Anticommuting sets for a compass model on an infinite decorated chain of three sites per cell

Each site has a spin ½ with Pauli matrices X, Y, Z, and a string is a product of these. H is the sum of h over all shifts of the site numbers by multiples of 3. Enclose the ground-state energy per cell, e₀, for
  (a) h = −2X₁X₂ − Y₁Y₄ − Z₁Z₅ − 2Y₂Y₃ − 2X₃X₄
  (b) h = −Y₁Y₂ − 2X₁X₄ − 2Z₁Z₅ − X₂X₃ − Z₃Z₄
  (c) h = −X₁X₂ − Z₁Z₄ − X₁X₅ − Z₂Z₃ − Y₃Y₄

Bounds are rounded outwards (lower ones down, upper ones up). Percentages come from the rounded numbers as printed.

(a) Giving each term its own lowest eigenvalue, e₀ ≥ −8. After averaging the state over shifts, a string and its shifts have the same mean. These terms anticommute:
  X₁X₂ with Y₁Y₄, Z₁Z₅, Y₂Y₃
  Y₁Y₄ with Z₁Z₅, X₃X₄, X₄X₅, Z₄Z₈
  Z₁Z₅ with X₄X₅, Y₅Y₆
  Y₂Y₃ with X₃X₄
  X₃X₄ with Y₄Y₇, Z₄Z₈
A sum Σ aP of mutually anticommuting strings squares to Σ a², so it is at least −√(Σ a²). Splitting the terms into such groups,
  −2X₃X₄ − Y₄Y₇ ≥ −√(4 + 1) = −√5
  −2X₄X₅ − Z₁Z₅ − 2Y₅Y₆ ≥ −√(4 + 1 + 4) = −3
and e₀ ≥ −3 − √5 ≥ −5.2361.

Putting a = ⟨P⟩ gives Σ⟨P⟩² ≤ 1 on any such set. These inequalities can be added with weights, even where the sets overlap. The weighted sets
  1 × {Y₂Y₃, X₃X₄}
  3 × {Z₁Z₅, X₄X₅, Y₅Y₆}
  2 × {X₃X₄, Y₄Y₇, Z₄Z₈}
add up to 3⟨X₁X₂⟩² + 2⟨Y₁Y₄⟩² + 5⟨Z₁Z₅⟩² + 4⟨Y₂Y₃⟩² + 3⟨X₃X₄⟩² ≤ 6. By Cauchy–Schwarz, with each squared coupling divided by its coefficient in that sum,
  ⟨h⟩² ≤ 6·(4/3 + 1/2 + 1/5 + 4/4 + 4/3) = 131/5,
so e₀ ≥ −5.1186.

For an upper bound, take these blocks side by side (unnormalized, with Z = 1 on ↑), repeated every three sites:
  |↑⟩ + |↓⟩ on site 1, with ⟨X₁⟩ = 1, ⟨Y₁⟩ = ⟨Z₁⟩ = 0
  3|↑↑⟩ + 5|↑↓⟩ + 5|↓↑⟩ + 3|↓↓⟩ on sites 2 and 3, with ⟨X₂⟩ = ⟨X₃⟩ = 15/17, ⟨Z₂⟩ = 0, ⟨Y₂Y₃⟩ = 8/17
A term's mean is the product of its parts' means in the blocks. This gives ⟨h⟩ = −2·(15/17) − 2·(8/17) − 2·(15/17) = −76/17 ≤ −4.4705.

Hence −5.1186 ≤ e₀ ≤ −4.4705, a gap of 14% of the trial energy's depth below the spectrum's mean (at 0). A ring of 12 sites gives −4.659 (uncertified).

(b) Term by term, e₀ ≥ −7. These terms anticommute:
  Y₁Y₂ with X₁X₄, Z₁Z₅, X₂X₃
  X₁X₄ with Z₁Z₅, Z₃Z₄, Y₄Y₅, Z₄Z₈
  Z₁Z₅ with Y₄Y₅, X₅X₆
  X₂X₃ with Z₃Z₄
  Z₃Z₄ with Y₄Y₅, X₄X₇
Grouping the terms,
  −Y₁Y₂ − 2X₁X₄ − 2Z₁Z₅ ≥ −√(1 + 4 + 4) = −3
  −X₂X₃ − Z₃Z₄ ≥ −√(1 + 1) = −√2
and e₀ ≥ −3 − √2 ≥ −4.4143.

The weighted sets
  1 × {Y₁Y₂, X₁X₄, Z₁Z₅}
  1 × {X₁X₄, Z₃Z₄, Y₄Y₅}
  1 × {Z₁Z₅, Y₄Y₅, X₅X₆}
add up to 3⟨Y₁Y₂⟩² + 2⟨X₁X₄⟩² + 2⟨Z₁Z₅⟩² + ⟨X₂X₃⟩² + ⟨Z₃Z₄⟩² ≤ 3. By Cauchy–Schwarz,
  ⟨h⟩² ≤ 3·(1/3 + 4/2 + 4/2 + 1 + 1) = 19,
so e₀ ≥ −√19 ≥ −4.3589.

For an upper bound, take the state, repeated every three sites:
  2|↑↑↑⟩ + 3|↑↓↓⟩ + 2|↓↑↑⟩ + 6|↓↓↓⟩ on sites 1, 5 and 6, with ⟨X₁⟩ = 44/53, ⟨Y₁⟩ = ⟨Y₅⟩ = 0, ⟨Z₁⟩ = −27/53, ⟨Z₆⟩ = −37/53, ⟨Z₁Z₅⟩ = 27/53, ⟨X₅X₆⟩ = 36/53
This gives ⟨h⟩ = −2·(44/53)·(44/53) − 2·(27/53) − 36/53 − (−37/53)·(−27/53) = −9641/2809 ≤ −3.4321.

Hence −4.3589 ≤ e₀ ≤ −3.4321, a gap of 27% of the trial energy's depth below the spectrum's mean (at 0). A ring of 12 sites gives −3.817.

(c) Term by term, e₀ ≥ −5. These terms anticommute:
  X₁X₂ with Z₁Z₄, Z₂Z₃
  Z₁Z₄ with X₁X₅, Y₃Y₄, X₄X₅, X₄X₈
  X₁X₅ with Z₅Z₆
  Z₂Z₃ with Y₃Y₄
  Y₃Y₄ with X₄X₅, Z₄Z₇, X₄X₈
Grouping the terms,
  −X₁X₂ − Z₂Z₃ ≥ −√(1 + 1) = −√2
  −Z₁Z₄ − Y₃Y₄ − X₄X₈ ≥ −√(1 + 1 + 1) = −√3
and e₀ ≥ −√2 − √3 ≥ −3.1463.

The weighted sets
  5 × {X₁X₂, Z₂Z₃}
  1 × {Z₁Z₄, Y₃Y₄, X₄X₅}
  6 × {Z₁Z₄, Y₃Y₄, X₄X₈}
add up to 6⟨X₁X₂⟩² + 7⟨Z₁Z₄⟩² + 6⟨X₁X₅⟩² + 5⟨Z₂Z₃⟩² + 7⟨Y₃Y₄⟩² ≤ 12. By Cauchy–Schwarz,
  ⟨h⟩² ≤ 12·(1/6 + 1/7 + 1/6 + 1/5 + 1/7) = 344/35,
so e₀ ≥ −3.1351.

For an upper bound, take the state, repeated every three sites:
  3|↑↑↑⟩ − 2|↑↑↓⟩ + 2|↑↓↑⟩ − 4|↑↓↓⟩ − 2|↓↑↑⟩ + |↓↑↓⟩ − 4|↓↓↑⟩ + 7|↓↓↓⟩ on sites 2, 3 and 4, with ⟨X₂⟩ = ⟨X₄⟩ = −88/103, ⟨Z₄⟩ = −37/103, ⟨Z₂Z₃⟩ = 53/103, ⟨Y₃Y₄⟩ = 36/103
This gives ⟨h⟩ = −(−88/103)·(−88/103) − (−37/103)·(−37/103) − (−88/103)·(−88/103) − 53/103 − 36/103 ≤ −2.4530.

Hence −3.1351 ≤ e₀ ≤ −2.4530, a gap of 28% of the trial energy's depth below the spectrum's mean (at 0). A ring of 12 sites gives −2.690.